Bounds from closed walks for the Falicov–Kimball model on the chain at n = 1

Spin-½ electrons move on an infinite one-dimensional lattice. The bonds are j–(j+1). Each site has two bonds.

  H = −Σ_bonds t↑ T↑_ij + Σ_sites U d_i,

with T↑_ij = c†_i↑ c_j↑ + h.c., n_i = n_i↑ + n_i↓ and d_i = n_i↑ n_i↓. Here t↑ = 1 and U = 4. There is n = 1 electron per site, with any magnetization, and e is the ground-state energy per site. What do closed walks prove about e and ⟨d⟩?

Bounds are rounded outwards (lower ones down, upper ones up), and quadrature weights so that they add up to 1.

The Langer–Mattis bound. The lattice is bipartite, so averaging over particle–hole conjugation makes every ⟨n_iσ⟩ = ½. Then b_iσ = (2n_i,−σ − 1)c_iσ has {b, b†} = 1 and ⟨{c, b†}⟩ = 0, so c and b obey Pauli's principle as two orbitals would. Since d = (c†b + b†c)/4 + n_σ/2, H is quadratic in them apart from U/4 per site, and a level ε of the spin-up hopping matrix gives the block [[ε, 1], [1, 0]] for spin up, which takes all of U. Filling the negative levels gives
  e ≥ 1 − avg √(0.25ε² + 1),
where avg is the mean over that matrix's spectrum. Freezing the down spins on either sublattice, with equal probability, puts the up spins in a staggered potential ±2, so
  e ≤ 1 − avg √(0.25ε² + 1). The two expressions agree, so this is the exact energy.

The band is ε = −2 cos k. Let w count the walks of j steps to each site. Then Σw², averaged over the start, is M_2j = avg ε^2j.
  From the origin, by j:
    1: 1 on (−1), (1). Σw² = 2.
    2: 2 on (0); 1 on (−2), (2). Σw² = 6.
    3: 3 on (−1), (1); 1 on (−3), (3). Σw² = 20.
    4: 6 on (0); 4 on (−2), (2); 1 on (−4), (4). Σw² = 70.
    5: 10 on (−1), (1); 5 on (−3), (3); 1 on (−5), (5). Σw² = 252.
    6: 20 on (0); 15 on (−2), (2); 6 on (−4), (4); 1 on (−6), (6). Σw² = 924.
So M_2 = 2, M_4 = 6, M_6 = 20, M_8 = 70, M_10 = 252 and M_12 = 924.

In x = ε², the square root has negative even derivatives and positive odd ones. So Gauss's quadrature overestimates its mean, and Radau's, with an extra node at x = 0, underestimates it.
  One Gauss node, at M_2: e ≥ 1 − √(0.25 × 2 + 1) ≥ −0.2248.
  One Radau node, at M_4/M_2 = 3 with weight M_2²/M_4 = 2/3: 1 − (1/3) × 1 − (2/3)√(0.25 × 3 + 1) gives e ≤ −0.2152.
More nodes are zeros of the orthogonal polynomials P_(j+1) = εP_j − a_j P_(j−1), with a_j = 2, 1, 1, 1, 1, 1. Each sum is of weight × square root, and its bound is certified from unrounded values.
  Gauss, to M_6: x² − 4x + 2 = 0 at 0.58579 and 3.41421; 0.50000 × 1.07072 + 0.50000 × 1.36145 ≈ 1.21609, so e ≥ −0.2161.
  Radau, to M_8: x² − 5x + 5 = 0 at 1.381966 and 3.618034; 0.200000 × 1.000000 + 0.400000 × 1.159953 + 0.400000 × 1.380039 ≈ 1.215997, so e ≤ −0.2159.
  Gauss, to M_10: x³ − 6x² + 9x − 2 = 0 at 0.267949, 2.000000 and 3.732051; 0.333334 × 1.032951 + 0.333333 × 1.224745 + 0.333333 × 1.390328 ≈ 1.216008, so e ≥ −0.2161.
  Radau, to M_12: x³ − 7x² + 14x − 7 = 0 at 0.75302, 2.44504 and 3.80194; 0.14286 × 1.00000 + 0.28572 × 1.09007 + 0.28571 × 1.26935 + 0.28571 × 1.39660 ≈ 1.21600, so e ≤ −0.2160.
Walks of 16, 24 or 32 steps give −0.21601 ≤ e ≤ −0.21600, in <0.1 s.

Anderson's bound instead spreads one cell of H − μN over equivalent terms of an operator h on the sites 0 1 2 3 4 5, numbered from 1, and takes its lowest level over all particle numbers. The best weights, at μ = 2, round to
  h = −0.1(T↑_12 + T↑_56)/2 − 0.5(T↑_23 + T↑_45)/2 − 0.4 T↑_34 + 0.72(d_2 + d_5)/2 + 3.28(d_3 + d_4)/2 − 0.36(n_2 + n_5)/2 − 1.64(n_3 + n_4)/2.
With 0, 1, 2, … electrons the lowest levels are about 0.00, −1.28, −1.86, −2.05, −2.208, −2.217, −2.217, −2.217, −2.208, −2.05, −1.86, −1.28, 0.00. The proved minimum gives e ≥ −2.21741 + 2 = −0.21741.
Below, U varies, and the best bounds' gap is relative to |upper bound|.
U | Langer–Mattis | cluster | upper bound | gap
1 | −0.45142 | −0.46698 | −0.45141 | last digit
2 | −0.33881 | −0.34525 | −0.33880 | last digit
4 | −0.21601 | −0.21741 | −0.21600 | last digit
8 | −0.11968 | −0.11985 | −0.11967 | last digit
16 | −0.06179 | −0.06185 | −0.06178 | last digit
The cluster is better in no row.

Thus, at U = 4, −0.21601 ≤ e ≤ −0.21600. The lower bound comes from walks of 32 steps, by a separate certificate that is not shown. Since e is concave in U with slope ⟨d⟩, the chord to U = 8 gives ⟨d⟩ ≥ (−0.11968 + 0.21600)/4 ≥ 0.024, and that to U = 2 gives ⟨d⟩ ≤ (−0.21600 + 0.33881)/2 ≤ 0.062. Uncertified, the exact formula's slope is 0.041, and a matrix-product state with about the energy of the upper bound has 0.041.